Ground-state bootstrap of a ring of double wells with one diagonal

On the whole of ℝ⁴, with ħ = 1, H = ½(p_x² + p_y² + p_z² + p_w²) + V and
  V = −0.5(x² + y² + z² + w²) + 0.25(x⁴ + y⁴ + z⁴ + w⁴) + [(x − y)² + (x − z)² + (y − z)² + (z − w)²] + x²w².
Bound the ground energy E₀ on both sides.

Bounds, including derived ones, are rounded outwards (lower ones down, upper ones up). Widths and growth factors come from the printed numbers, and keep two significant digits.

Expanded, V = 0.25x⁴ + x²w² + 0.25y⁴ + 0.25z⁴ + 0.25w⁴ + 1.5x² − 2xy − 2xz + 1.5y² − 2yz + 2.5z² − 2zw + 0.5w². The ground state is invariant under (x, y, z, w) → (−x, −y, −z, −w). The partial derivatives of V are
  V_x = x³ + 2xw² + 3x − 2y − 2z
  V_y = y³ − 2x + 3y − 2z
  V_z = z³ − 2x − 2y + 5z − 2w
  V_w = 2x²w + w³ − 2z + w
Stationarity, ⟨[H, O]⟩ = 0, gives
  O = xp_x: ⟨p_x²⟩ = ⟨x⁴⟩ + 2⟨x²w²⟩ + 3⟨x²⟩ − 2⟨xy⟩ − 2⟨xz⟩
  O = yp_y: ⟨p_y²⟩ = ⟨y⁴⟩ − 2⟨xy⟩ + 3⟨y²⟩ − 2⟨yz⟩
  O = zp_z: ⟨p_z²⟩ = ⟨z⁴⟩ − 2⟨xz⟩ − 2⟨yz⟩ + 5⟨z²⟩ − 2⟨zw⟩
  O = wp_w: ⟨p_w²⟩ = 2⟨x²w²⟩ + ⟨w⁴⟩ − 2⟨zw⟩ + ⟨w²⟩
  O = xp_y − yp_x: −⟨x³y⟩ + ⟨xy³⟩ − 2⟨xyw²⟩ − 2⟨x²⟩ − 2⟨xz⟩ + 2⟨y²⟩ + 2⟨yz⟩ = 0
  O = xp_z − zp_x: −⟨x³z⟩ + ⟨xz³⟩ − 2⟨xzw²⟩ − 2⟨x²⟩ − 2⟨xy⟩ + 2⟨xz⟩ − 2⟨xw⟩ + 2⟨yz⟩ + 2⟨z²⟩ = 0
So E₀ = ⟨ε⟩, with ε = 0.75x⁴ + 3x²w² + 0.75y⁴ + 0.75z⁴ + 0.75w⁴ + 3x² − 4xy − 4xz + 3y² − 4yz + 5z² − 4zw + w².

Every state has ⟨O†O⟩ ≥ 0, and the ground state also has ⟨O†[H, O]⟩ ≥ 0, as O cannot lower its energy. For O = ∂_x + W, with a polynomial W, these are ⟨P⟩ ≥ 0 and ⟨N⟩ ≥ 0, where
  P = xV_x + W² − W_x, N = ½V_xx − 2WV_x + 0.5|∇W|², and likewise in the other variables.

From below:
  O = ∂_x + 1.8x − 0.7y − 0.6z − 0.1w: P₁ = x⁴ + 2x²w² + 6.24x² − 4.52xy − 4.16xz − 0.36xw + 0.49y² + 0.84yz + 0.14yw + 0.36z² + 0.12zw + 0.01w² − 1.8
  O = ∂_y − 0.7x + 1.6y − 0.7z − 0.2w: P₂ = y⁴ + 0.49x² − 4.24xy + 0.98xz + 0.28xw + 5.56y² − 4.24yz − 0.64yw + 0.49z² + 0.28zw + 0.04w² − 1.6
  O = ∂_z − 0.6x − 0.7y + 2z − 0.6w: P₃ = z⁴ + 0.36x² + 0.84xy − 4.4xz + 0.72xw + 0.49y² − 4.8yz + 0.84yw + 9z² − 4.4zw + 0.36w² − 2
  O = ∂_w − 0.1x − 0.2y − 0.6z + 1.3w: P₄ = 2x²w² + w⁴ + 0.01x² + 0.04xy + 0.12xz − 0.26xw + 0.04y² + 0.24yz − 0.52yw + 0.36z² − 3.56zw + 2.69w² − 1.3
  ε − 0.5P₁ − 0.5P₂ − 0.5P₃ − 0.5P₄ = 0.25x⁴ + x²w² + 0.25y⁴ + 0.25z⁴ + 0.25w⁴ − 0.55x² − 0.06xy − 0.27xz − 0.19xw − 0.29y² − 0.02yz + 0.09yw − 0.105z² − 0.22zw − 0.55w² + 3.35
This is 2.65 plus a sum of squares, whose exact Gram matrix has size 11.
Hence E₀ ≥ 2.65.

From above:
  O = ∂_x + 2.6x − 0.1y − 0.18z − 0.1w: N₅ = −5.2x⁴ + 0.2x³y + 0.36x³z + 0.2x³w − 10.4x²w² + 0.4xyw² + 0.72xzw² + 0.4xw³ − 14.1x² + 11xy + 11.48xz + 0.6xw − 0.4y² − 1.12yz − 0.4yw − 0.72z² − 0.4zw + w² + 4.9062
  O = ∂_y − 0.1x + 2.4y − 0.12z − 0.07w: N₆ = 0.2xy³ − 4.8y⁴ + 0.24y³z + 0.14y³w − 0.4x² + 10.2xy − 0.88xz − 0.28xw − 12.9y² + 10.32yz + 0.42yw − 0.48z² − 0.28zw + 4.39465
  O = ∂_z − 0.18x − 0.12y + 2.7z − 0.17w: N₇ = 0.36xz³ + 0.24yz³ − 5.4z⁴ + 0.34z³w − 0.72x² − 1.2xy + 12.6xz − 1.4xw − 0.48y² + 12yz − 1.16yw − 25.5z² + 12.5zw − 0.68w² + 6.18285
  O = ∂_w − 0.1x − 0.07y − 0.17z + 2.2w: N₈ = 0.4x³w + 0.28x²yw + 0.68x²zw − 8.8x²w² + 0.2xw³ + 0.14yw³ + 0.34zw³ − 4.4w⁴ + x² − 0.4xz + 0.2xw − 0.28yz + 0.14yw − 0.68z² + 9.14zw − 2.9w² + 2.9419
  −ε − 0.19N₅ − 0.21N₆ − 0.18N₇ − 0.22N₈ = 0.238x⁴ − 0.038x³y − 0.0684x³z − 0.126x³w − 0.0616x²yw − 0.1496x²zw + 0.912x²w² − 0.042xy³ − 0.076xyw² − 0.0648xz³ − 0.1368xzw² − 0.12xw³ + 0.258y⁴ − 0.0504y³z − 0.0294y³w − 0.0432yz³ − 0.0308yw³ + 0.222z⁴ − 0.0612z³w − 0.0748zw³ + 0.218w⁴ − 0.3274x² − 0.016xy − 0.1764xz + 0.1528xw − 0.1286y² − 0.0528yz + 0.1658yw − 0.0228z² − 0.126zw − 0.4296w² − 3.6151855
This is −4.07 plus a sum of squares, whose exact Gram matrix has size 11.
Hence E₀ ≤ 4.07.

Give weight 1 to x, y, z and w and weight 2 to each momentum. Both conditions, for all O up to a total weight, and stationarity, for products of two such O, form a semidefinite program in the moments. Its least and greatest ⟨H⟩ bound E₀, and its duals are checked exactly. The width between the bounds is relative to the zero-point energy, E₀ − min V ≈ 3.85.

constraints | free moments | lower | upper | width | seconds
⟨V⟩ with position moments only | 45 | −0.5435 | none | — | 0.05
weight 2, without ⟨O†[H, O]⟩ ≥ 0 | 39 | 2.79 | none | — | 0.07
weight 2 (19 operators) | 39 | 2.79 | 3.78 | 0.26 | 0.1
weight 3 (55 operators) | 143 | 3.3015 | 3.374 | 0.019 | 2

Trial states give E₀ ≤ 3.70 (Hartree product) and E₀ ≤ 3.3068 (15 oscillator states a variable). The bootstrap's upper bound passes the first at weight 3.

With constraints left out at weight 3, each bound's distance from the opposite end of the best interval, [3.3015, 3.3068], grows by the factor in brackets:

restriction | lower | upper
no O above weight 2 mixes variables | 3.19 (×22) | 3.50 (×2.7)
⟨O†O⟩ only without momenta | 1.73 (×300) | 3.62 (×4.4)
⟨O†[H, O]⟩ ≥ 0 only to weight 2, stationarity kept | 2.79 (×98) | 3.78 (×6.6)
⟨O†O⟩ only to weight 2 | 2.80 (×96) | 3.78 (×6.6)
no O of weight 3 acts on w | 3.18 (×24) | 3.50 (×2.7)

The same constraints bound other means. The further columns are uncertified.

mean of | certified at weight 3 | a loose optimum at weight 2, without ⟨O†[H, O]⟩ ≥ 0 | Hartree product state
x² | [0.333, 0.392] | 0.6228 | 0.24
y² | [0.374, 0.442] | 0.74 | 0.26
z² | [0.327, 0.391] | 0.65 | 0.21
w² | [0.367, 0.418] | 0.61 | 0.32
xy | [0.155, 0.220] | 0.47 | 0.00057
zw | [0.124, 0.182] | 0.38 | 0.00049
yw | [0.077, 0.139] | 0.34 | 0.00051
x⁴ | [0.328, 0.419] | 0.6809 | 0.17
p_x² | [1.002, 1.043] | 0.91 | 1.04

The loose optimum has ⟨x⁴⟩/⟨x²⟩² = 1.76, while the true ratio is in [2.1, 3.8]. The covariance of x and y is in [0.155, 0.220], so they are correlated. The harmonic approximation min V + ½Σω, with min V ≈ −0.543 and ω ≈ 1.28, 1.45, 2.72, 3.08, gives 3.722, which is provably too high.